A wire network of five cells at flux 3/10 per square

1 2 ·
3 4 4
5 4 ·

Equal digits mark the unit squares of one cell, and thin wires follow the cells' outlines. With f = 3/10 flux quanta per square, bound the lowest eigenvalue λ of (−i d/ds − a)², where a is the vector potential along a wire and junctions are Kirchhoff. In a superconductor, λ sets the Little–Parks shift of Tc.

Bounds are rounded outwards (lower ones down, upper ones up). Percentages come from the printed bounds.

From the picture's lower left corner, the junctions are at A(1, 3), B(0, 2), C(1, 2), D(2, 2), E(0, 1), F(1, 1), G(1, 0). A ring of length P whose flux is δ from an integer costs at least (2πδ/P)². Share out each wire's kinetic energy among rings:

cells enclosed | wires | P | flux | level | share | share×level ≥
2 | AC AD CD | 4 | 3/10 | 9π²/400 | 1/2 | 0.1110
5 | EF EG FG | 4 | 3/10 | 9π²/400 | 1/2 | 0.1110
1, 3 | AB AC BE CF EF | 6 | 3/5 | 4π²/225 | 1/2 | 0.0877
1, 2, 4 | AB AD BC CF DG FG | 12 | 3/2 | π²/144 | 1/2 | 0.0342
3, 4, 5 | BC BE CD DG EG | 10 | 3/2 | π²/100 | 1/2 | 0.0493

No wire's shares may exceed 1 in all, and each wire collects share×level from every ring through it. The phase θ is for later.

wire | cells beside it | ℓ | θ = 2πf∫x dy | share used | cost per probability
AB | 1 | 2 | 0 | 1 | 0.0877 + 0.0342 = 0.1219
AC | 1, 2 | 1 | −3π/5 | 1 | 0.1110 + 0.0877 = 0.1987
AD | 2 | 2 | −6π/5 | 1 | 0.1110 + 0.0342 = 0.1452
BC | 1, 3 | 1 | 0 | 1 | 0.0342 + 0.0493 = 0.0835
BE | 3 | 1 | 0 | 1 | 0.0877 + 0.0493 = 0.1370
CD | 2, 4 | 1 | 0 | 1 | 0.1110 + 0.0493 = 0.1603
CF | 3, 4 | 1 | −3π/5 | 1 | 0.0877 + 0.0342 = 0.1219
DG | 4 | 5 | −3π | 1 | 0.0342 + 0.0493 = 0.0835
EF | 3, 5 | 1 | 0 | 1 | 0.1110 + 0.0877 = 0.1987
EG | 5 | 2 | 0 | 1 | 0.1110 + 0.0493 = 0.1603
FG | 4, 5 | 1 | −3π/5 | 1 | 0.1110 + 0.0342 = 0.1452

The cheapest wire bounds the whole, so λ ≥ 0.0835, set by BC and DG. From above, London's trial state has constant modulus. If its phase winds (0, 0, 0, 1, 0) times around the cells, its loop currents 2πj obey Kirchhoff's equations, with lengths as resistances and winding − flux as the source:

4j₁ − j₂ − j₃ = −3/10
−j₁ + 4j₂ − j₄ = −3/10
−j₁ + 4j₃ − j₄ − j₅ = −3/10
−j₂ − j₃ + 8j₄ − j₅ = 1 − 9/10
−j₃ − j₄ + 4j₅ = −3/10

Thus j ≈ (−0.14247, −0.11973, −0.15014, −0.03644, −0.12164), and Σj×(right side) ≈ 0.15655. Times 4π², over the total length 18, this gives λ ≤ 0.3434. The windings (1, 0, 0, 1, 0) give the next-lowest value, 0.3569.

Solving on each wire gives an exact count. The levels below k² number Σ⌊kℓ/π⌋ plus the negative pivots of the Hermitian matrix with diagonal Σ cot kℓ and off-diagonals −Σexp(iθ)/sin kℓ.

Here every kℓ is below π, so only the pivots count.

k | pivots, A to G | count
0.3981 | 4.34, 5.28, 6.84, 1.68, 4.25, 4.50, 0.0026 | 0
0.3982 | 4.33, 5.28, 6.83, 1.68, 4.25, 4.49, −0.00055 | 1

The count gives 0.158483 ≤ λ ≤ 0.158564. The rings reach 53% of that upper bound, and London's exceeds it by 117%.

The three methods at this and other fields:

flux f | rings' bound, best shares | λ | London's bound | windings
1/16 | 0.0222 | 0.0348 to 0.0349 | 0.0355 | (0, 0, 0, 0, 0)
1/8 | 0.0662 | 0.115 to 0.116 | 0.128 | (0, 0, 0, 1, 0)
3/16 | 0.0709 | 0.124 to 0.125 | 0.141 | (0, 0, 0, 1, 0)
1/4 | 0.0649 | 0.146 to 0.147 | 0.225 | (0, 0, 0, 1, 0)
3/10 | 0.0879 | 0.158483 to 0.158564 | 0.344 | (0, 0, 0, 1, 0)
3/8 | 0.0986 | 0.181 to 0.182 | 0.398 | (0, 0, 1, 1, 0)
1/2 | 0.137 | 0.204 to 0.205 | 0.460 | (0, 1, 1, 1, 0)